Bounds on the lowest ²Σ⁺ and ⁴Π levels of BLiH⁶⁺ (line, R = 0.5 bohr)

Three electrons move in the continuum around fixed nuclei: B, Li and H lie on a line in that order, with spacing R, where R = 0.5. In atomic units Ĥ = h₁ + h₂ + h₃ + 1/r₁₂ + 1/r₁₃ + 1/r₂₃, with h = −∇²/2 − 5/r_B − 3/r_Li − 1/r_H. Energies omit the nuclear repulsion, 3/0.5 + 15/0.5 + 5/1 = 41. The point group is C∞v, of whose rotations about the z axis only multiples of 45° are used to sort the states. In each of the sectors ²Σ⁺ (totally symmetric) and ⁴Π (transforming like x), the levels are E₀ ≤ E₁ ≤ …, with each multiplet counted once. Enclose E₀.

Bounds are rounded outwards (lower ones and ρ down, upper ones up). Percentage gaps come from the printed numbers.

The simplest bound unites the centres. With the hydrogen-like g_A = −∇²/2 − 9/r_A, h = (5/9)g_B + (1/3)g_Li + (1/9)g_H, so dropping the repulsion and filling each g's shells gives at least −91.125 for doublets (1s² 2s) and −60.75 for quartets (1s 2s 2p). The states of h below −1.95 are counted by the eigenvalues above 1 of its Birman–Schwinger kernel. Expanding that in 1950 Sturmians, with a bound on the rest, shows that eigenvalue number 31 is at most 0.956, so there are only 30: 10×σ + 6×π + 3×δ + φ. Gaussian orbitals |i⟩ approximate those, and 3×σ + 2×π more allow for correlation. Bounds on their residuals prove h ≥ Σ eᵢ|i⟩⟨i| − 1.95(1 − P), where P projects on all 37. These are the main ones used below, with their radius about the centre of charge, their mean inverse distance from each kind of centre (which shows where they sit) and their e:

orbital | √⟨r²⟩ | ⟨1/r_B⟩ | ⟨1/r_Li⟩ | ⟨1/r_H⟩ | e
1σ | 0.390 | 4.72 | 2.52 | 1.15 | −20.056
2σ | 0.557 | 2.36 | 3.19 | 1.94 | −12.000
1π | 0.777 | 1.62 | 1.54 | 1.06 | −7.969
3σ | 1.06 | 1.41 | 1.25 | 0.96 | −6.833
4σ | 1.2 | 1.23 | 1.27 | 1.61 | −5.341
5σ | 1.3 | 1.02 | 1.09 | 0.88 | −4.719
2π | 1.2 | 1.00 | 1.01 | 1.00 | −4.561
1δ | 1.4 | 0.87 | 0.87 | 0.75 | −4.137
3π | 1.7 | 0.80 | 0.79 | 0.63 | −3.848
1φ | 2.2 | 0.53 | 0.53 | 0.50 | −2.450

Without repulsion a configuration has its bare energy, the sum of its e. Bazley's projection restores part of the repulsion: by Cauchy–Schwarz, 1/r₁₂ is at least the operator that is (Q r₁₂ Q)⁻¹ on a set Q of orbital pairs and 0 elsewhere. One use of it is to split Ĥ into pairs, as half the sum of hᵢ + hⱼ + 2/rᵢⱼ. Each term is then above −29.073 (³Σ⁺) as a triplet and −34.942 (¹Σ⁺) as a singlet. That gives (3/4)(−29.073 − 34.942) ≥ −48.012 for doublets, which have on average 3/2 pairs of each kind, and (3/2)(−29.073) ≥ −43.610 for quartets, whose three pairs are all triplets. With the three projected repulsions kept together, a state with an electron outside P is only known to lie above the other two electrons' bound plus that electron's −1.95. That is a ceiling on the bounds, at −37.450 − 1.95 = −39.400 for doublets and −30.540 − 1.95 = −32.490 for quartets. With all pairs in Q, the sectors with the lowest bounds are:

sector | lowest configuration | bare | configurations | E₀ ≥
²Σ⁺ | (1σ)² 2σ | −20.056 − 20.056 − 12.000 = −52.112 | 1933 | −46.165
²Π | (1σ)² 1π | −20.056 − 20.056 − 7.969 = −48.081 | 2816 | −42.726
²Δ | (1σ)² 1δ | −20.056 − 20.056 − 4.137 = −44.249 | 2081 | −40.058
²Φ | (1σ)² 1φ | −20.056 − 20.056 − 2.450 = −42.562 | 1402 | ceiling
⁴Π | 1σ 2σ 1π | −20.056 − 12.000 − 7.969 = −40.025 | 1313 | −35.998
⁴Σ⁺ | 1σ 2σ 3σ | −20.056 − 12.000 − 6.833 = −38.889 | 797 | −35.339
⁴Δ | 1σ 2σ 1δ | −20.056 − 12.000 − 4.137 = −36.193 | 955 | −33.176
⁴Σ⁻ | 1σ (1π)² | −20.056 − 7.969 − 7.969 = −35.994 | 667 | ceiling
⁴Φ | 1σ 2σ 1φ | −20.056 − 12.000 − 2.450 = −34.506 | 634 | ceiling

The next bare energies in ²Σ⁺ are (1σ)² 3σ at −46.945, (1σ)² 4σ at −45.453 and (1σ)² 5σ at −44.831. The next bare energies in ⁴Π are 1σ 2σ 2π at −36.617, 1σ 2σ 3π at −35.904 and 1σ 1π 3σ at −34.858. With Q limited to pairs of the lowest orbitals (53 s in all), the ceiling and the first two levels' bounds are:

orbitals | ²Σ⁺ ceiling | E₀ ≥ | E₁ ≥ | ⁴Π ceiling | E₀ ≥ | E₁ ≥
2 | −39.738 | −46.840 | −44.622 | −32.646 | −38.666 | −35.258
4 | −39.724 | −46.825 | −44.608 | −32.646 | −36.360 | −35.258
5 | −39.677 | −46.742 | −43.069 | −32.617 | −36.320 | −35.229
7 | −39.654 | −46.639 | −42.520 | −32.586 | −36.282 | −35.198
13 | −39.647 | −46.626 | −42.507 | −32.584 | −36.210 | −33.581
17 | −39.628 | −46.580 | −42.439 | −32.571 | −36.193 | −33.566
30 | −39.620 | −46.567 | −42.416 | −32.568 | −36.170 | −33.529
33 | −39.580 | −46.428 | −42.367 | −32.535 | −36.112 | −33.463
37 | −39.400 | −46.165 | −42.093 | −32.490 | −35.998 | −33.414

For a normalized ψ of K symmetrized correlated Gaussians, λ = ⟨Ĥ⟩ is an upper bound and r = (Ĥ − λ)ψ is the residual. If λ < ρ ≤ E₁, then (Ĥ − E₀)(Ĥ − ρ) ≥ 0, which gives Temple's E₀ ≥ λ − ‖r‖²/(ρ − λ). Even with half its kinetic energy, h is certified to stay above −34. So with T the electrons' kinetic energy and any s > 0, Ĥ + c ≥ (T + s)/2 for c = 102 + s/2. Dividing the product by Ĥ + c discounts the residual's short wavelengths, and gives the weighted bound E₀ ≥ λ − μ(ρ + c)/(ρ − λ) for a certified μ ≥ 2⟨r|(T + s)⁻¹|r⟩. Both norms are rounded up far enough to cover the rounding of λ.

²Σ⁺ has ρ = −42.1, s = 20 and c = 112:

K | λ | ‖r‖² | μ | Temple's bound | weighted bound | seconds
4 | −44.827 | 287 | 1.27 | −150.1 | −77.381 | 0.1
8 | −45.380 | 249 | 0.697 | −121.3 | −60.234 | 0.2
16 | −45.656 | 167 | 0.278 | −92.7 | −51.121 | 0.6
32 | −45.760 | 92.6 | 0.0931 | −71.1 | −47.539 | 1.6
64 | −45.794 | 60.9 | 0.0262 | −62.3 | −46.290 | 6.4
128 | −45.804 | 26.3 | 0.00557 | −52.91 | −45.910 | 24
256 | −45.8063 | 11.4 | 0.00108 | −48.89 | −45.8267 | 93

In the last row ρ − λ = 3.7063, so the weighted bound subtracts 0.00108·69.9/3.7063 ≤ 0.0204.

⁴Π has ρ = −33.42, s = 20 and c = 112 (its Gaussians also reach ⁴Φ, which Bazley's bound puts above −32.490):

K | λ | ‖r‖² | μ | Temple's bound | weighted bound | seconds
4 | −35.083 | 178 | 0.908 | −142.2 | −77.988 | 0.2
8 | −35.557 | 146 | 0.500 | −103.9 | −53.943 | 0.5
16 | −35.806 | 96.8 | 0.171 | −76.4 | −41.438 | 1.1
32 | −35.879 | 58.5 | 0.0572 | −59.7 | −37.707 | 3.2
64 | −35.902 | 40.5 | 0.0175 | −52.3 | −36.457 | 14
128 | −35.909 | 17.2 | 0.00468 | −42.82 | −36.057 | 49
256 | −35.9107 | 10.1 | 0.00106 | −39.97 | −35.9442 | 210

In the last row ρ − λ = 2.4907, so the weighted bound subtracts 0.00106·78.58/2.4907 ≤ 0.0335.

Here are the lower bounds together. In brackets is each one's gap to the best upper bound, relative to the ionization energy (the ion's ground energy, from a separate trial function, less this level's upper bound: −37.223 + 45.806 = 8.583 for ²Σ⁺) and the mean electron repulsion (3.922 for ⁴Π).

method | ²Σ⁺ | ⁴Π
united centres | −91.125 (528%) | −60.75 (633%)
bare | −52.112 (73%) | −40.025 (105%)
pairs | −48.012 (26%) | −43.610 (196%)
Bazley, 37 orbitals | −46.165 (4.2%) | −35.998 (2.2%)
Temple | −48.89 (36%) | −39.97 (104%)
weighted | −45.8267 (0.24%) | −35.9442 (0.85%)
E₀ ∈ | [−45.8267, −45.8063] | [−35.9442, −35.9107]

⁴Π − ²Σ⁺ is in [9.8621, 9.9160], and the first row whose bound on ⁴Π proves that order is "bare". Adding 41 for the centres puts ²Σ⁺ above −4.827, at least 21.645 above separated ground-state B³⁺ + Li²⁺ + H⁺ (at most −(5 − 5/16)² − 9/2 ≤ −26.472, by a screened 1s² trial function). Adding 41 for the centres puts ⁴Π above 5.055, at least 22.555 above separated ground-state B⁴⁺ + Li²⁺ + H (−25/2 − 9/2 − 1/2 = −17.5). The lowest doublet is ²Σ⁺, as the same methods give ²Π ≥ −42.726, ²Δ ≥ −40.058 and at least −39.400 in every other sector. The lowest quartet is ⁴Π, as the same methods give ⁴Σ⁺ ≥ −35.339, ⁴Δ ≥ −33.176 and at least −32.490 in every other sector. The last trial functions have these means, which are not bounds (Σ runs over the electrons or their pairs, and equivalent centres are averaged):

state | kinetic energy | r₁₂ | Σ1/rᵢⱼ | Σ1/r_B | Σ1/r_Li | Σ1/r_H
²Σ⁺ | 31.315 | 0.673 | 5.992 | 11.044 | 7.849 | 4.344
⁴Π | 26.584 | 0.910 | 3.922 | 8.322 | 6.885 | 4.149